Six neutrons in the 0g9/2 shell with a Gaussian force: bounds on the ground state

Six neutrons occupy one j = 9/2 orbit, a finite basis of 10 states, as in the simplest model of ⁷⁴Ni on a ⁶⁸Ni core. In MeV,
H = −2 n₀ − 0.56 n₂ − 0.3 n₄ − 0.19 n₆ − 0.12 n₈,
where n_J counts the pairs of angular momentum J = 0, 2, …, 8. The pair energies come, scaled and rounded, from an attraction ∝ exp(−r²/μ²) that acts only in even partial waves, with μ = 0.5 in units of the oscillator length. Bound E, the lowest of the 18 levels with any total spin I.

After allowing for any numerical error, bounds are rounded outwards (lower ones down, upper ones up), and the certificate's collected terms down. Gaps and percentages come from the printed numbers.

⟨H⟩ depends only on the mean n_J ≥ 0, so minimizing it under any conditions that every state obeys bounds E from below. There are 6·5/2 = 15 pairs, so E ≥ 15·(−2) = −30. That minimum has n₀ = 15.

The square of the rank-k multipole operator (k = 1, …, 9) can't be negative. Recoupled into pairs, it is G_k = 6 + 2 Σ R_k(J) n_J ≥ 0, with R_k(J) = −10{9/2 9/2 J; 9/2 9/2 k} (a 6j symbol). The four holes form pairs too. In a channel of w = 2J + 1 states, reordering the operators counts h_J = n_J + w(1 − 2·6/10) ≥ 0 of them, so n₀ ≥ 1/5, n₂ ≥ 1, n₄ ≥ 9/5, n₆ ≥ 13/5 and n₈ ≥ 17/5. With v particles unpaired (the seniority), the quasi-spin Casimir gives n₀ = (6 − v)(6 − v)/20. The levels divide into 1 with v = 0, 4 with v = 2 and 13 with v = 4, so n₀ ≤ 9/5.

Of these 15 inequalities the minimum violates ten. Each step imposes the violated one that raises the bound most. Only the closest runners-up are named, and bounds come from the unrounded minima.
1. G₉ = 6 − (4862 n₀ + 2652 n₂ + 612 n₄ + 51 n₆ + n₈)/2431 is −24 there. Imposing G₉ ≥ 0 gives E ≥ −8.04976, at n₀ ≈ 2.87 and n₆ ≈ 12.13. In its place, n₀ ≤ 9/5 would give −10.99200, G₁ (which was −24) would give −14.49000 and G₃ (which was −24) would give −15.47453.
2. Imposing n₀ ≤ 9/5 gives E ≥ −7.12000, at n₀ = 9/5, n₄ = 46/5 and n₆ = 4. In its place, G₇ (which was −6.7) would give −7.29364, n₂ ≥ 1 would give −7.44121 and G₅ (which was −2.7) would give −7.49247.
3. G₁ = 6 − (198 n₀ + 174 n₂ + 118 n₄ + 30 n₆ − 90 n₈)/99 is −88/9 there. Imposing G₁ ≥ 0 gives E ≥ −6.60395, at n₀ = 9/5, n₂ = 72/35, n₆ ≈ 7.35 and n₈ ≈ 3.79. In its place, G₇ (which was −4.6) would give −6.60395.
4. Imposing n₄ ≥ 9/5 gives E ≥ −6.60332, at n₀ = 9/5, n₂ = 59/35, n₄ = 9/5, n₆ ≈ 5.051 and n₈ ≈ 4.663.
Now all 15 hold. For a certificate, subtract the conditions with rounded multipliers, collect terms, and give all 15 pairs the lowest coefficient:
H ≥ H − 0.273619 G₉ − 1.17838 (9/5 − n₀) − 0.0531071 G₁ − 0.000349206 h₄
≥ −4.0808121 − 0.1681678 n₀ − 0.1681668 n₂ − 0.1681668 n₄ − 0.1681667 n₆ − 0.1681667 n₈
≥ −4.0808121 − 15·0.1681678 ≥ −6.60333. The unrounded certificate, which isn't printed, proves the stronger −6.60332.
Leaving out one group at a time, the linear program falls to −8.06600 without the odd-rank G_k and to −6.60395 without the hole pairs, and can spare seniority or the even-rank G_k.

Trial states in this sector bound E from above. The one of seniority 0, with n_J ≈ 1.80, 1.50, 2.70, 3.90, 5.10, gives E ≤ −6.60299. The best vector in 18 determinants (8 ms), with n_J ≈ 1.80, 1.50, 2.70, 3.90, 5.10, gives E ≤ −6.60300. The best vector's excess of 0.00033 MeV over −6.60333 comes from the certificate's terms (multiplier times value in the unrounded state), led by 0.000349206·0.899 for h₄ (95%).

For O of the form a†a†a† (T1) or a†a†a (T2), the three-body terms of O†O + OO† ≥ 0 cancel, which leaves 22 matrix conditions on the n_J, of size ≤ 5. Step 4 violates ten, above all T2 at rank 3/2. That one implies −130 n₀ − 73 n₂ + 228 n₄ + 66 n₆ − 94 n₈ ≥ 0, where step 4 has −52, and this cut alone gives −6.60316. With all 22, a minimum (uncertified) has n_J ≈ 1.80, 1.50, 2.70, 3.90, 5.10.
conditions | E ≥ | gap | time
sum rules | −30.00000 | 900% | <1 ms
linear program | −6.60332 | 0.012% | 1 ms
+ T1 | −6.60322 | 0.0085% | 20 ms
+ T2 | −6.60301 | 0.00038% | 30 ms
Gaps to the upper bound are shares of the 2.59967 MeV of binding below −4.00333, the mean energy of all states. So −6.60301 ≤ E ≤ −6.60300 MeV, with the lower bound from the T2 row, whose own certificate isn't printed.

For neighbouring particle numbers, the two lower bounds and the upper one are:
neutrons | levels | linear program | + T1, T2 | E ≤
4 | 18 | −4.21 | −4.21 | −4.20
5 | 20 | −4.69 | −4.62 | −4.40
6 | 18 | −6.61 | −6.61 | −6.60
7 | 10 | −7.19 | −7.12 | −6.90
8 | 5 | −9.21 | −9.21 | −9.20
The second difference E(5) + E(7) − 2E(6) is therefore between 1.46 and 1.92 MeV. So E(6) lies below the mean of its neighbours.